Testing whether energies add for a linear rotor in an axial field

A linear rotor has H = L² + V with V = 6 cos²θ + 10 cos³θ, in units of its rotational constant. E₀ is its lowest energy. The ground state has no node, so work among functions of θ alone. Here ∇²ψ = ψ″ + ψ′ cot θ, with weight sin θ. With c = cos θ ∈ [−1, 1], V = 10c³ + 6c². Let e₁ and e₂ be the corresponding energies with V replaced by V₁ = 10c³ and by V₂ = 6c². Prove or refute the claim E₀ ≥ e₁ + e₂.

Bounds are rounded outwards (lower ones down, upper ones up). Percentages and bounds on e₁ + e₂ come from the rounded numbers as printed.

Adding the two Hamiltonians counts the kinetic energy twice, so the claim is not automatic. For real W(θ), integrating ‖ψ′ + Wψ‖² by parts gives H = A†A + U, with A = d/dθ + W and U = V + div W − W², where div W = W′ + W cot θ. As A†A ≥ 0, H ≥ inf U, and a number lies under U if the difference can be written with no negative term.

For V₁. Take ψ = 1 − 4c + 4c², so that ψ′ = (4 − 8c) sin θ. Averaging over the normalized measure, ⟨cⁿ⁺²⟩/⟨cⁿ⟩ = (n + 1)/(n + 3) and odd moments vanish, so ⟨c²⟩ = 1/3, ⟨c⁴⟩ = 1/5 and ⟨c⁶⟩ = 1/7. Then
  norm = ⟨16c⁴ − 32c³ + 24c² − 8c + 1⟩ = 16/5 + 8 + 1 = 61/5
  kinetic = ⟨−64c⁴ + 64c³ + 48c² − 64c + 16⟩ = −64/5 + 16 + 16 = 96/5
  potential = ⟨160c⁷ − 320c⁶ + 240c⁵ − 80c⁴ + 10c³⟩ = −320/7 − 16 = −432/7
and e₁ ≤ (96/5 − 432/7)/(61/5) = −1488/427 < −3.48.

For V₂. Take ψ = 1 − 2c²/3, so that ψ′ = (4c/3) sin θ. Averaging over the normalized measure, ⟨cⁿ⁺²⟩/⟨cⁿ⟩ = (n + 1)/(n + 3) and odd moments vanish, so ⟨c²⟩ = 1/3, ⟨c⁴⟩ = 1/5 and ⟨c⁶⟩ = 1/7. Then
  norm = ⟨4c⁴/9 − 4c²/3 + 1⟩ = 4/45 − 4/9 + 1 = 29/45
  kinetic = ⟨−16c⁴/9 + 16c²/9⟩ = −16/45 + 16/27 = 32/135
  potential = ⟨8c⁶/3 − 8c⁴ + 6c²⟩ = 8/21 − 8/5 + 2 = 82/105
and e₂ ≤ (32/135 + 82/105)/(29/45) = 962/609 < 1.58.

For V. With W = ac² sin θ, U = a²c⁶ − a²c⁴ + (4a + 10)c³ + 6c² − 2ac, and inf U is largest near a = −1.71. For W = −2c² sin θ,
  div W = 4c − 8c³ and W² = 4c⁴ − 4c⁶
  U = 4c⁶ − 4c⁴ + 2c³ + 6c² + 4c
  U + 4/3 = 4c⁶ − 4c⁴ + 2c³ + 6c² + 4c + 4/3 = 3(c + 2/3)² + c²(c + 3/4)²[4(c − 3/4)² + 1/2] + c²(5c/4 + 93/64) ≥ 0
so E₀ ≥ −4/3 > −1.34.

So e₁ + e₂ ≤ −1.90 < −1.34 ≤ E₀, and the claim is true here. Numerically (uncertified) e₁ ≈ −3.946, e₂ ≈ 1.571 and E₀ ≈ −0.266, so the sum is off by 57% of the zero-point energy (3.73).